4 particles with the logarithmic repulsion −ln r in a periodic 2D cell

4 identical classical particles lie in a periodic cell of area 4, which is a 60° rhombus. They and their images interact by v(r) = −ln r, in a uniform neutralizing background. Enclose e₀, the least value of the energy per particle e.

Bounds, including the one on the difference from the infinite crystal, are rounded outwards (lower ones down, upper ones up). Gaps come from the printed bounds.

The edges are 2.149, 2.149, and the wave exp(2πik·x) with indices (n₁ n₂) has k² = q/3.464, where q = n₁² + n₂² − n₁n₂. Take Ewald's split v = s + w with s = ½E₁(πr²), and let a hat denote the Fourier transform. Then e = b + ½ Σ s(r) + ½ Σ m ŵ(k). The first sum is over a particle's partners and images, averaged over particles, and the second over k ≠ 0, with m = |Σ exp(2πik·x)|²/16. The constant is b = [−ŝ(0) − w(0)]/2 = −0.6804863877. Both sums are nonnegative, so e₀ ≥ −0.6805.

A Bravais lattice fits if its reciprocal basis has integer indices with determinant ±4. The best found are:
basis | q | first three r (partners) | ½ Σ s | ½ Σ m ŵ | e, at most
(2 0) (0 2) | 4, 4 | 1.075 (6), 1.861 (6), 2.149 (6) | 0.0089343196 | 0.0109933539 | −0.660558714
(1 2) (2 0) | 3, 4 | 0.931 (2), 1.075 (2), 1.422 (4) | 0.012557 | 0.016038 | −0.65189
(1 0) (2 4) | 1, 12 | 0.537 (2), 1.075 (2), 1.612 (2) | 0.132 | 0.226 | −0.322
None of 303 numerical descents beats the first.

Following Delsarte and Yudin, move a function g(x) = Σ g_k cos(2πk·x)/4 from the first sum to the second. Both stay nonnegative if g lies below s summed over images and g_k ≥ −ŵ(k), and the bound rises by [g₀ − g(0)]/2. Linear programs find g, and Taylor bounds on boxes prove the inequality. Gaps are relative to the 0.0199 between b and the upper bound. Unused waves have g_k = 0, so their ½ Σ m ŵ is dropped, which is listed for the best trial on the same scale. The relaxed (dual) optimum can give an unused wave an impossible m ≤ −0.002, and the first with k² < 5.5 is named.
q up to | waves | lower bound | gap | dropped | violated | seconds
1 | 6 | −0.6716 | 55% | 55% | – | 0.04
3 | 12 | −0.6716 | 55% | 55% | – | 0.04
7 | 30 | −0.66056137 | 0.013% | under 0.1% | – | 0.04 (second of two passes)
9 | 36 | no gain | – | under 0.1% | – | 0.04
16 | 60 | −0.660558729 | 7.5×10⁻⁵% | under 0.1% | – | 0.04 (second of two passes)
So −0.660558729 ≤ e₀ ≤ −0.660558714. The smallest gaps also reflect the solver's tolerance, which tightens from row to row.

The waves of the best certificate, with m averaged over those related by symmetry (uncertified; 0 means zero within the solvers' tolerance):
indices | number | q | k | ŵ | ŵ + g_k | m, relaxed | m, trial
(1 1) | 6 | 1 | 0.537 | 0.223 | 0.200 | 0 | 0
(2 1) | 6 | 3 | 0.931 | 0.0121 | 6.4×10⁻⁵ | 0 | 0
(2 2) | 6 | 4 | 1.075 | 0.00366 | 0 | 1 | 1
(3 2) | 12 | 7 | 1.422 | 0.000138 | 3.8×10⁻⁵ | 0 | 0
(3 3) | 6 | 9 | 1.612 | 1.75×10⁻⁵ | 7.4×10⁻⁵ | 0 | 0
(4 2) | 6 | 12 | 1.861 | 8.63×10⁻⁷ | 0 | 1 | 1
(4 3) | 12 | 13 | 1.937 | 3.22×10⁻⁷ | 2.2×10⁻⁵ | 0 | 0
(4 4) | 6 | 16 | 2.149 | 1.72×10⁻⁸ | 0 | 1 | 1

The infinite triangular crystal has e = −0.660558714. The trial matches that, and nothing in this cell is more than 1.5×10⁻⁸ lower.